Certifying the spin gap of an acyclic C₁₂H₁₄ non-Kekulé diradical in the Pariser–Parr–Pople model

The molecule is C₁₂H₁₄, with the SMILES [CH2]C([CH2])=CC(C=C)=CC(=C)C=C. Its 12 carbons, numbered in that order, have one π orbital each, and the 11 bonds are 1–2–3, 4–5–6–7, 8–9–10, 11–12, 2–4, 5–8 and 9–11. The Hamiltonian is H = −t Σ hᵢⱼ + U Σ nᵢ↑nᵢ↓ + Σ Vᵢⱼ(nᵢ − 1)(nⱼ − 1), where hᵢⱼ = Σσ (c†ᵢσ cⱼσ + h.c.) hops along a bond. Here t = 2.4 eV and U = 11.13 eV. The geometry is idealized as flat, with bonds of 1.4 Å and 120° angles; 1–2–4–5, 2–4–5–6, 8–5–6–7, 4–5–8–9, 5–8–9–11 and 8–9–11–12 are trans. The last sum has each pair of atoms once. At r Å apart, Vᵢⱼ is the Mataga–Nishimoto form U/(1 + Ur/14.4) rounded to 0.01 eV, which at the shortest distances gives 5.35 eV at 1.40 Å, 3.87 eV at 2.425 Å and 3.52 eV at 2.80 Å.

For 12 π electrons in this finite lattice model, E(S) is the lowest energy with total spin S. Which spin lies lowest, and by how much?

Bounds are rounded outwards (lower ones down, upper ones up). Gaps and ratios come from the rounded numbers.

The Hückel levels are ±5.1634, ±4.3132, ±3.5106, ±1.9794, ±1.3613 and 0 (twice) eV, so 12 free electrons leave an open shell, with two in the two orbitals at 0 eV. That level is spanned by |1⟩ − |3⟩ and |1⟩ − |4⟩ + |8⟩ − |10⟩. Atoms 1, 3, 4, 6, 8, 10 and 11 form one sublattice, against five in the other, so Ovchinnikov's rule suggests S = 1. The table has the first four of the seven possible spins.

S | multiplets | free electrons | E(S) ≤ (Lanczos vector)
0 | 226,512 | −32.66 | −19.282
1 | 382,239 | −32.66 | −19.630
2 | 196,625 | −29.93 | −17.940
3 | 44,044 | −25.97 | −15.769

The trial states suggest Δ = E(0) − E(1) ≈ 0.348 eV, but a positive lower bound on Δ needs a lower bound on E(0) above −19.630 eV. We minimize ⟨H⟩ over moments for which ⟨A†B⟩ is a positive semidefinite matrix, and verify the dual solution in interval arithmetic. The sector enters as ⟨A†Z⟩ = 0 for Z = Σnᵢ − 12 and the total Sᶻ − S and S⁺, which annihilate a multiplet's top state. Moments are averaged over particle–hole conjugation. Rung 0 draws A and B from 1, cᵢσ, nᵢ, nᵢ↑nᵢ↓, cᵢ↑cᵢ↓ and the spins Sᵢ, and each later rung adds a family, all together with adjoints, spin-rotated images and i ↔ j.

rung | added | moments | seconds | E(0) ≥ | E(1) ≥ | Δ ≥ | Δ ≤
0 | – | 311 and 552 | 0.6 | −32.656 | −32.656 | −13.026 | 13.374
1 | nᵢ↓cᵢ↑ on the 12 atoms | 408 and 750 | 0.7 | −23.073 | −22.607 | −3.443 | 3.325
2 | c†ᵢσ cⱼσ′ and cᵢσ cⱼσ′ on the 11 bonds | 809 and 1730 | 5.6 | −20.989 | −20.727 | −1.359 | 1.445
3 | Sᶻᵢcⱼ↑ + S⁻ᵢcⱼ↓ on the 11 bonds | 1113 and 2338 | 11 | −20.252 | −20.182 | −0.622 | 0.900
4 | nᵢcⱼ↑ on the 11 bonds | 1585 and 3295 | 24 | −20.160 | −20.090 | −0.530 | 0.808

No rung proves Δ > 0: the last leaves 0.878 eV between the bounds on E(0), which is 2.5 times the expected gap. The differences of each rung's two lower bounds, −0.466, −0.262, −0.070 and −0.070 eV from rung 1 on, are only estimates, and rungs 1, 2, 3 and 4 have the sign opposite to the trial states'.

Fixing Sᶻ = 0 alone could never prove this order, since the triplet has such a component too. At rung 2 the bound with no condition on the spin is −21.133 eV, against −20.989 eV for S = 0.

Some uncertified moments at rung 4, beside the trial states', are:

moment | S = 0, optimum | S = 0, trial | S = 1, optimum | S = 1, trial
⟨Sᶻ₁⟩ | 0.000 | 0.000 | 0.323 | 0.344
⟨Sᶻ₂⟩ | 0.000 | 0.000 | −0.089 | −0.112
⟨Sᶻ₃⟩ | 0.000 | 0.000 | 0.321 | 0.342
⟨Sᶻ₄⟩ | 0.000 | 0.000 | 0.187 | 0.227
⟨Sᶻ₅⟩ | 0.000 | 0.000 | −0.046 | −0.089
⟨Sᶻ₆⟩ | 0.000 | 0.000 | 0.019 | 0.036
⟨Sᶻ₇⟩ | 0.000 | 0.000 | −0.017 | −0.055
⟨Sᶻ₈⟩ | 0.000 | 0.000 | 0.156 | 0.204
⟨h₁₂⟩ | 1.087 | 1.170 | 1.077 | 1.098
⟨h₂₃⟩ | 1.091 | 1.190 | 1.082 | 1.106
⟨h₂₄⟩ | 0.898 | 0.577 | 0.916 | 0.850
⟨h₄₅⟩ | 1.177 | 1.365 | 1.098 | 1.102
⟨h₅₆⟩ | 0.778 | 0.728 | 0.779 | 0.710
⟨h₅₈⟩ | 1.017 | 0.781 | 1.076 | 1.089
⟨h₆₇⟩ | 1.556 | 1.579 | 1.551 | 1.589
⟨h₈₉⟩ | 1.011 | 1.079 | 0.987 | 0.903
electrons per orbital at −1.9794 | 1.835 | 1.816 | 1.830 | 1.827
electrons per orbital at −1.3613 | 1.763 | 1.728 | 1.727 | 1.743
electrons per orbital at 0.0000 | 1.000 | 1.000 | 1.000 | 1.000
electrons per orbital at 1.3613 | 0.237 | 0.271 | 0.273 | 0.257

For the plain Hubbard model on the same graph, in units of t, the first rungs give these lower bounds on Δ.

model | E(1) ≤ | E(0) ≤ | difference | rung 1 | rung 2 | rung 3
Hubbard, U = 1t | −11.080 | −10.982 | 0.098 | −0.312 | −0.270 | −0.103
Hubbard, U = 2t | −9.039 | −8.906 | 0.133 | −0.643 | −0.512 | −0.195
Hubbard, U = 4t | −6.221 | −6.091 | 0.130 | −1.073 | −0.791 | −0.309